Certified correlations of the spin-(1, 3/2, 1) Heisenberg distorted diamond chain

Each cell n ∈ ℤ has spins aₙ, bₙ and cₙ of lengths 1, 3/2 and 1 (ħ = 1), and

H = Σₙ [aₙ·bₙ + cₙ·aₙ₊₁ + 0.75 bₙ·cₙ + 2 (aₙ·cₙ + bₙ·aₙ₊₁)].

Bound the mean of O = bₙ·cₙ, averaged over n, in every ground state, and then other correlations.

Bounds are rounded outwards (lower ones down, upper ones up). Widths come from the printed bounds.

The spectrum of O runs from −2.5 to 1.5. A matrix-product state of bond dimension χ = 48 has energy at most U = −7.961 per cell. A ground state of H is a trial state for H + tΣₙO, so if that operator's energy is at least L(t), then t⟨O⟩ ≥ L(t) − U.

For t = 0.25, that operator is the sum of the translates of

K = a₂·b₂ + c₁·a₂ + 0.45 b₁·c₁ + 0.55 b₂·c₂ + 2 a₂·c₂ + 2 b₁·a₂.

The lowest sectors of K begin at −7.657 for total spin 2, −7.687 for 3 and −7.696 for 4. So ⟨O⟩ ≥ (−7.696 + 7.961)/0.25 ≥ 1.060.

Averaged over translations, any state's density matrix on the consecutive sites c₁, a₂, b₂, c₂, a₃, b₃, c₃ (written c₁…c₃) has equal marginals on its first and last four spins. Minimizing the energy over all such matrices, at round values of t picked with hindsight from the optimization below, gives:

t | L(t) | ⟨O⟩
−10 | −22.876 | ≤ 1.492
−5 | −15.410 | ≤ 1.490
−2 | −10.961 | ≤ 1.500
0.1 | −7.9013 | ≥ 0.597
0.2 | −7.7615 | ≥ 0.997
0.5 | −7.842 | ≥ 0.238

With t optimized for each side, and shown rounded, the interval closes as follows. Each row rests on separate certificates, which are not printed. At infinite t, H drops out, which leaves a bound on O alone, such as an end of its spectrum. Widths are fractions of the operator's spectral range.

best cluster tried of each length, by L(0) | L(0) | best t (lower, upper) | ⟨O⟩ | width | time
a₁…a₂ | −9.768 | 1.506, −∞ | −1.554 to 1.5 | 76% | 0.3 s
b₁…c₂ | −8.062 | 0.266, −15 | 1.085 to 1.498 | 10% | 0.1 s
b₁…a₃ | −8.056 | 0.2728, −9.3 | 1.094 to 1.497 | 10% | 0.3 s
c₁…c₃ | −8.044 | 0.277, −5.2 | 1.100 to 1.490 | 9.8% | 2 s

Without any U, c₁…c₃ allows −2.5 to 1.5; with U = −6.37499 (χ = 1), −2.125 to 1.5; with U = −7.351 (χ = 2), −0.981 to 1.5; with U = −7.885 (χ = 4), 0.826 to 1.499.

The same method bounds other means. The last two columns, from the density matrix that gives L(0) and from the trial state, are uncertified.

operator | spectral range | proved on c₁…c₃ | width | at L(0) | trial state
aₙ·bₙ | 4 | −1.758 to −1.230 | 13% | −1.506 | −1.465
cₙ·aₙ₊₁ | 3 | −1.196 to −0.769 | 14% | −0.995 | −0.963
bₙ·cₙ | 4 | 1.100 to 1.490 | 9.8% | 1.425 | 1.428
aₙ·cₙ | 3 | −1.495 to −1.139 | 12% | −1.340 | −1.329
bₙ·aₙ₊₁ | 4 | −2.138 to −1.760 | 9.5% | −1.965 | −1.973
(aₙ·bₙ)² | 5.25 | 3.297 to 4.233 | 18% | 3.758 | 3.696
(bₙ·cₙ)² | 5.25 | 2.077 to 2.373 | 5.6% | 2.216 | 2.217
(cₙ·aₙ₊₁)² | 3 | 1.744 to 2.256 | 17% | 1.995 | 1.963
cₙ·bₙ₊₁ | 4 | 0.744 to 1.476 | 18% | 1.393 | 1.299

These averages over n have consequences. The term 0.75 bₙ·cₙ has a positive mean energy, at least 0.825. The spins aₙ and cₙ are entangled for at least some n, as −1.139 < −1, the limit for separable states. The spins bₙ and aₙ₊₁ are entangled for at least some n, as −1.76 < −1.5.